Heat-bath dynamics of the paths of a 3-state Markov chain

A doubly infinite sequence of the letters a, b, c is a stationary Markov chain, whose transition matrix is [[2,2,1], [2,2,1], [2,1,2]]/5. At rate 1 each site is redrawn given all the others. Bound the generator's gap Δ in equilibrium.

All bounds are rounded outwards (lower ones down, upper ones up). The percentage width comes from the printed bounds, as does the percentage after “at least”, which is rounded down.

Minus the generator is H = Σhᵢ, with projectors hᵢ = 1 − (conditional average over site i). In each context, with a dot for that site, the odds of a:b:c are
2:2:1 in a·a b·a
4:4:1 in a·b b·b
1:1:1 in a·c b·c
2:1:2 in c·a
2:1:1 in c·b
2:1:4 in c·c

Path coupling gives Δ ≥ κ if a one-site difference between two copies always heals faster, by κ, than it spreads. The difference heals at rate 1, and spreads at the total variation by which it shifts a neighbour's law. When the site beyond is a, b, c, that is:
difference | left | right | worst total
a/b | 4/45, 4/45, 3/20 | 0, 0, 0 | 3/20
a/c | 2/15, 2/15, 6/35 | 1/5, 7/36, 5/21 | 43/105
b/c | 2/9, 2/9, 9/28 | 1/5, 7/36, 5/21 | 47/84
So κ = 1 − 47/84 = 37/84.

On 2 free sites (in parentheses) between fixed ones, the slowest blocks of H are
c(aa,ab,ac,ba,bb,bc,ca,cb,cc)c: [[532,−140,−140,−84,0,0,−168,0,0], [−140,490,−140,0,−105,0,0,−105,0], [−140,−140,580,0,0,−60,0,0,−240], [−168,0,0,616,−140,−140,−168,0,0], [0,−210,0,−140,595,−140,0,−105,0], [0,0,−120,−140,−140,640,0,0,−240], [−168,0,0,−84,0,0,552,−60,−240], [0,−210,0,0,−105,0,−120,675,−240], [0,0,−120,0,0,−60,−120,−60,360]]/420, characteristic polynomial x(x − 1)²(x − 2)⁴(245x² − 490x + 228), eigenvalues 0, (35 − √85)/35, 1 (×2), (35 + √85)/35, 2 (×4)

A short certificate, checked exactly, is M = {h₁,h₂} + ΣᵢΣ_P aᵢ(P) Pᵢ ≥ 0, where h = ΣP, with one projector P for each context:
context | a₁, a₂ | 1 − Σa
a·a, a·b, a·c, b·a | 0.2, 0.26 | 0.54
b·b, c·c | 0.25, 0.21 | 0.54
b·c | 0.16, 0.3 | 0.54
c·a | 0.3, 0.16 | 0.54
c·b | 0.35, 0.11 | 0.54
The anticommutators have total weight 1 at distance 1, as in H², and farther terms commute and have products ≥ 0. So the translates of M add up to at most H² − 0.54H, and Δ ≥ 0.54.

The transfer matrix on a, b, c is [[2,2,1], [2,2,1], [2,1,2]]/5. From x(5x − 1)(x − 1) = 0 its top eigenvalue is 1, with left vector (8, 7, 5) and right (1, 1, 1). So P(aa) = 4/25, P(ab) = 4/25, P(ac) = 2/25, P(ba) = 7/50, P(bb) = 7/50, P(bc) = 7/100, P(ca) = 1/10, P(cb) = 1/20, P(cc) = 1/10.

Upper bounds. A test function Σₓe^(ikx)uₓ gives Δ ≤ f/S, its Dirichlet form over its variance, per site. Below, [w] is 1 where the string w occurs and 0 elsewhere. For u = [c] at k = 0, f sums probability × rate × |change|² over one direction of each move that contributes: (c→a)a 1/10 × 2/5 × 1; a(c→a)b 2/125 × 4/9 × 1; a(c→a)c 4/125 × 1/3 × 1; a(c→b)a 4/125 × 2/5 × 1; a(c→b)b 2/125 × 4/9 × 1; a(c→b)c 4/125 × 1/3 × 1; b(c→a)b 7/500 × 4/9 × 1; b(c→a)c 7/250 × 1/3 × 1; b(c→b)a 7/250 × 2/5 × 1; b(c→b)b 7/500 × 4/9 × 1; b(c→b)c 7/250 × 1/3 × 1; c(c→a)b 1/50 × 1/2 × 1; c(c→a)c 1/25 × 2/7 × 1; c(c→b)a 1/25 × 1/5 × 1; c(c→b)b 1/50 × 1/4 × 1; c(c→b)c 1/25 × 1/7 × 1. S is the Fourier sum of the covariances at all distances. The best few distinct bounds from each length of string, with k the best multiple of π/2 or π/3 for each u:
u | mean | covariance at distance 0, 1, … | k | S | f | Δ ≤
[b] | 7/20 | 91/400, 7/400, 7/2000 | 0 | 217/800 | 0.2182 | 0.805
[c] | 1/4 | 3/16, 3/80, 3/400 | 0 | 9/32 | 0.171 | 0.608
[a] − [c] | 3/20 | 251/400, 23/400, 23/2000 | 0 | 617/800 | 4181/7000 | 0.775
[b] − [c] | 1/10 | 59/100, 11/100, 11/500 | 0 | 173/200 | 947/1750 | 0.626
[bb] | 7/50 | 301/2500, 91/2500, 7/2500 | 0 | 1001/5000 | 3409/15000 | 487/429
[cc] | 1/10 | 9/100, 3/100, 3/500 | 0 | 33/200 | 1033/7000 | 0.895
[bbb] | 7/125 | 826/15625, 301/15625, 91/15625 | 0 | 651/6250 | 0.157 | 1.51
[ccc] | 1/25 | 24/625, 9/625, 3/625 | 0 | 99/1250 | 0.0954 | 1.21
Optimizing u on 2, 3, 4, 5 sites (6, 18, 54, 162 parameters, 0.2 s) gives Δ ≤ 0.59092, 0.59029, 0.59024, 0.59023 at k = 0.

Lower bounds. Let εₘ be the least nonzero level of m consecutive terms with the worst fixed boundary. Terms more than 1 apart commute, so their products are ≥ 0, and ‖h‖ ≤ 1. Squaring the block and adding its translates, as Knabe did, then gives Δ ≥ (mεₘ − 1)/(m − 1). Gosset and Mozgunov's weights j(m + 1 − j) on the terms give (35/32)(ε₅ − 1/7) at m = 5. More flexibly, a semidefinite program makes Σᵢⱼhᵢhⱼ/(m − |i − j|) − γΣhᵢ/m + Y⊗1 − 1⊗Y ≥ 0 on the block, where Y acts on the excited states of m − 1 terms, within each class of strings that they connect. Over all translates Y cancels and only distant products are missing, so H² ≥ γH and Δ ≥ γ.
m | largest matrix | εₘ ≥ | that boundary | Knabe | Gosset–Mozgunov | unknowns in Y | γ | seconds
2 | 9 | 0.7365 | c…c | 0.473 | 0.473 | 27 | 0.574 | 0.05
3 | 27 | 0.6646 | c…c | 0.4969 | 0.506 | 324 | 0.5886 | 0.1
4 | 81 | 0.6359 | c…c | 0.514 | 0.518 | 3159 | 0.59002 | 9.6
5 | 243 | 0.6217 | c…c | 0.527 | 0.523 | – | not run | 0.3

What mattered at m = 3. Each version of that inequality is limited by a worst block state (uncertified), whose products at distance 0, 1, … add up to about the best γ, in units of its energy. With Y = 0 it has 27, 50, 23% of its energy on successive terms, whereas Y forces equal shares.
version | % of its energy in the leading contexts | products by distance | γ
Y = 0 | c·c: 26, a·c: 19, c·a: 18, b·c: 12, the rest: 25 | 1.000, −0.503, 0.001 | 0.497
no products beyond distance 1 | a·c: 15, c·a: 15, c·c: 14, a·a: 13, the rest: 43 | 1.000, −0.423 | 0.576
full | a·a: 15, a·c: 13, c·a: 13, b·a: 13, the rest: 46 | 1.000, −0.413, 0.002 | 0.5886

So 0.59002 ≤ Δ ≤ 0.59023, a width of 0.036% of the upper bound. The level ε₅ exceeds Δ by at least 5.3%.